Band bottom of a tetragonal array of quantum dots with space group P4/mmm

A particle in the infinite continuum has H = −∇²/(4π²) + V. The cell is spanned by perpendicular vectors of lengths 1, 1 and 1.5. With centres in fractional coordinates, V = −1 in a ball of radius 0.44 centred at (0, 0, 0); and V = 0 elsewhere. Bound its least energy E₀.

Bounds are rounded outwards (lower ones down, upper ones up), and each term in a sum's upper bound is rounded up. Percentage widths come from the printed numbers.

The balls fill f = (4π/3)×0.44³/1.5 ≈ 0.2379 of the cell. So ⟨V⟩ ≈ −0.2379, its variance is σ² ≈ 0.1813, and −1 ≤ E₀ ≤ −0.237. Wave vectors are listed in the reciprocal basis, so exp(2πi G·r) is periodic for integers G = (h, j, l), and |G|² = h² + j² + (4/9)l². The ground state is periodic, and every wave but the constant has kinetic energy t = |G|² ≥ 4/9. Temple's bound fails, since 4/9 − 1 doesn't exceed ⟨V⟩. Capping all those t at 4/9 lowers H to 4/9 + V minus 4/9 times the projector on the constant. So E is a lower bound if 4/9 + V − E is positive, with harmonic mean at least 4/9. At E = −0.706 that mean is 1/(0.2379/(4/9 − 0.294) + 0.7621/(4/9 + 0.706)) ≈ 0.4457.

The Fourier coefficients are V(G) = V f F S, where F = 3(sin x − x cos x)/x³ at x = 2π|G| × radius, and S is the mean of exp(−2πi G·r) over the centres. Let w sum |V(G)|² over a set of equivalent G, so that by Parseval the w total σ². Off the constant, H ≥ t − 1, so by the Schur complement any E below −5/9 with Σ w/(t − 1 − E) ≤ ⟨V⟩ − E is a lower bound. Try E = −0.706, with F and w calculated from unrounded values:

G | count | t | x | F | S | w | w/(t − 0.294) ≤
(0, 0, 1) | 2 | 4/9 | 1.84 | 0.699 | 1 | 0.05530 | 0.3676
(1, 0, 0) | 4 | 1 | 2.76 | 0.417 | 1 | 0.03940 | 0.0559
(1, 0, 1) | 8 | 13/9 | 3.32 | 0.253 | 1 | 0.02888 | 0.0252
(0, 0, 2) | 2 | 16/9 | 3.69 | 0.158 | 1 | 0.002819 | 0.0019
(1, 1, 0) | 4 | 2 | 3.91 | 0.106 | 1 | 0.002556 | 0.0015
(1, 1, 1) | 8 | 22/9 | 4.32 | 0.027 | 1 | 0.000322 | 0.0002
(1, 0, 2) | 8 | 25/9 | 4.61 | −0.016 | 1 | 0.000112 | 0.0001
(1, 1, 2) | 8 | 34/9 | 5.37 | −0.079 | 1 | 0.00283 | 0.0009

The remaining 0.0491, or 27% of σ², has t ≥ 4 and adds at most 0.0133. The total, 0.4666, is under ⟨V⟩ − E ≥ 0.4681, so E₀ ≥ −0.706, the same as −0.706.

In real space, cut out a ball of radius 0.5 around each dot, with a free (Neumann) wall, which can only lower the energy. These don't overlap, and H ≥ 0 between them. At E = −0.724 the radial solution sin(qr)/r has q ≈ 3.301, no node, and u′/u ≈ −1.88 at r = 0.44. The outer solution, with decay rate 5.346 and no slope at the wall, has the lower value −1.89 there. Joined, they make a positive u with Hu ≥ Eu, so E₀ ≥ −0.724, which is no better than −0.706.

Now keep all waves below t = Λ, and write [g] for a function's matrix in them. Schur's bound subtracts ([V²] − [V]²)/(Λ − 1 − E) from [V]. Capping the kinetic energy at Λ replaces [V] by [1/(Λ + V − E)]⁻¹ − Λ + E, since a positive g is at least [1/g]⁻¹. Either way, E is a lower bound if t plus that matrix has no eigenvalue below E.

waves | Λ | Ritz (upper) | Schur | capped | width/(⟨V⟩ − E₀) | time
1 | 4/9 | −0.23 | −0.86 | −0.71 | 204% | 3 ms
17 | 2 | −0.457 | −0.520 | −0.502 | 19% | 3 ms
45 | 4 | −0.466 | −0.486 | −0.484 | 7.7% | 5 ms
145 | 76/9 | −0.4717 | −0.4766 | −0.4763 | 2.0% | 20 ms
375 | 16 | −0.4726 | −0.4745 | −0.4744 | 0.77% | 0.2 s
1009 | 265/9 | −0.47299 | −0.47372 | −0.47371 | 0.31% | 2.0 s

So −0.47371 ≤ E₀ ≤ −0.47299. The table's percentages take ⟨V⟩ − E₀ as 0.23509. From 145 waves on, the width falls about as Λ^−1.5. The Ritz state has kinetic energy 0.22, and 69% of its weight in the balls, which fill 24%.

Second-order perturbation theory has Σw/t ≈ 0.1244 + 0.0394 + 0.0200 + 0.0016 + 0.0013 + 0.0001 + 4×10⁻⁵ + 0.0007, plus at most 0.0123. Its energy, in [−0.438, −0.425], is provably too high.

At other strengths:

V scaled by | ⟨V⟩ | capped, one wave | E₀ from 375 waves
−1 | 0.238 | 0.077 | [0.1216, 0.1223]
0.25 | −0.059 | −0.093 | [−0.0730, −0.0728]
1 | −0.238 | −0.706 | [−0.4744, −0.4726]
4 | −0.952 | −3.671 | [−3.118, −3.106]